Closed-form bounds for a C₂₃H₁₇ radical with four hexagons in the Hubbard model

The molecule is C₂₃H₁₇, with the SMILES [CH2]C(=Cc1ccccc1)c1c2ccccc2cc2ccccc12. Its 23 carbons, numbered in that order, have one π orbital each, and the 26 bonds are 1–2–…–9, 10–11–…–23, 2–10, 4–9, 10–23, 11–16 and 18–23. The Hamiltonian is H = −t Σ hᵢⱼ + U Σ nᵢ↑nᵢ↓, where hᵢⱼ = Σσ (c†ᵢσ cⱼσ + h.c.) hops along a bond. Here t = 1 and U = 6, so energies are in units of t.

We bracket E₀, the lowest energy of this finite lattice model with 23 π electrons, from the bond graph and its spectrum. Working figures are rounded, while bounds come from interval arithmetic.

Bounds are rounded outwards (lower ones down, upper ones up), and working figures to the nearest. Gaps and percentages come from the printed bounds, and a percentage after “at least” is rounded down.

The graph is bipartite, with the 12 atoms 1, 3, 5, 7, 9, 10, 12, 14, 16, 18, 20 and 22 on one sublattice and 11 on the other, so by Lieb's theorem the ground state has spin 1/2. Its adjacency matrix A has one zero eigenvalue, and the others are ±x, where y = x² solves y¹¹ − 26y¹⁰ + 289y⁹ − … − 176 = 0. So x = 2.49721, 2.15765, 2, 1.79186, 1.41421, 1.32813, 1 (four times) and 0.36579. Dropping the repulsion gives E₀ ≥ −2Σx ≥ −31.110.

At half filling the repulsion equals 3Σ(nᵢ − 1)². Give each atom all of its repulsion and half of each hop. Its d neighbours act as one orbital with hopping √d/2, so that star's lowest energy is 1.5 − √(2.25 + d). With one of degree 1, 15 of degree 2 and seven of degree 3, E₀ ≥ −0.3028 − 15×0.5616 − 7×0.7913 = −14.2659.

Langer and Mattis's bound splits H − 34.5 by spin, into two copies of Tσ + 1.5Σsᵢ(nᵢσ − ½), where Tσ is one spin's hopping and sᵢ = 2nᵢ,−σ − 1 = ±1 is conserved. With s the diagonal matrix of those signs, each is at least −½tr√(A² + 2.25 − 1.5(As + sA)). Changing sign on one sublattice reverses only the last term, so by concavity it can be dropped:
E₀ ≥ 34.5 − tr√(A² + 2.25) ≈ 34.5 − 2(2.9131 + 2.6278 + 2.5000 + 2.3368 + 2.0616 + 2.0035 + 4×1.8028 + 1.5440) − 1.5 = −13.3960, and the certified bound is E₀ ≥ −13.396.

Counting closed walks avoids the eigenvalues. From tr A² = 52, Jensen's inequality gives E₀ ≥ 34.5 − 23√(52/23 + 2.25) ≥ −14.350. The graph has 26 bonds, 36 two-bond paths, 50 three-bond paths, seven three-armed stars and four 6-cycles, so tr A⁴ = 2×26 + 4×36 = 196 and tr A⁶ = 2×26 + 12×36 + 6×50 + 12×7 + 12×4 = 916. The Gauss rule with these moments of y = x² has nodes at the roots of 451y² − 2719y + 2304, 1.0199 and 5.0089, with weights 15.8448 and 7.1552. It can only overestimate √(y + 2.25), whose fourth derivative is negative, so E₀ ≥ −13.430, which recovers 96% of the 0.954 that Jensen lost.

For upper bounds, let the two spins fill the negative levels of −A with opposite staggered potentials ±Δ. At Δ = 2.6, with ω = √(x² + Δ²), each eigenvalue ±x contributes −x²/ω to the hopping energy and Δ/ω to the total staggered moment.

x | eigenvalues | ω | x²/ω | Δ/ω
2.49721 | 2 | 3.60500 | 1.72984 | 0.72122
2.15765 | 2 | 3.37868 | 1.37789 | 0.76953
2.00000 | 2 | 3.28024 | 1.21942 | 0.79262
1.79186 | 2 | 3.15765 | 1.01682 | 0.82340
1.41421 | 2 | 2.95973 | 0.67573 | 0.87846
1.32813 | 2 | 2.91958 | 0.60417 | 0.89054
1.00000 | 8 | 2.78568 | 0.35898 | 0.93334
0.36579 | 2 | 2.62561 | 0.05096 | 0.99025
0.00000 | 1 | 2.60000 | 0.00000 | 1.00000

The hopping energy is −16.22150, and the moment per atom is m = 0.878207. Each atom's double occupancy is (1 − mᵢ²)/4, and uneven moments only lower the total, so this spin-density wave's repulsion is at most 34.5(1 − m²) ≈ 7.89196, and E₀ ≤ −8.329. A self-consistent unrestricted determinant reaches −8.352, with |n↑ − n↓| = 0.95 (1), 0.90 (3), 0.89 (5, 6, 7, 8, 9, 12, 13, 14, 15, 17, 19, 20, 21, 22), 0.85 (10) and 0.84 (2, 4, 11, 16, 18, 23) on the atoms in brackets.

A product of singlets puts the six-electron ground state on the hexagons {4, 5, 6, 7, 8, 9}, {11, 12, 13, 14, 15, 16} and {18, 19, 20, 21, 22, 23} (at most −2.6485 each) and the two-electron one on 2–10 (3 − √13 = −0.6056), and leaves one electron on each of atoms 1, 3 and 17. The other seven bonds average to zero, so E₀ ≤ −8.551.

With the product of singlets, −13.396 ≤ E₀ ≤ −8.551, a gap of 57% of that state's binding energy from separate atoms. A matrix-product state of bond dimension 200 reaches −10.598, so at least 42% of that gap is on the upper side. Redoing the closed-form constructions at other U gives:

U | E₀ ≥ | ≤ spin-density wave | ≤ product of singlets | gap to the best of these
0.5 | −28.517 | −28.240 | −23.591 | 0.98%
1 | −26.221 | −25.378 | −21.364 | 3.3%
2 | −22.389 | −19.746 | −17.464 | 13%
4 | −16.945 | −11.958 | −11.834 | 42%
8 | −10.966 | −6.353 | −6.616 | 66%
16 | −6.164 | −3.230 | −3.427 | 80%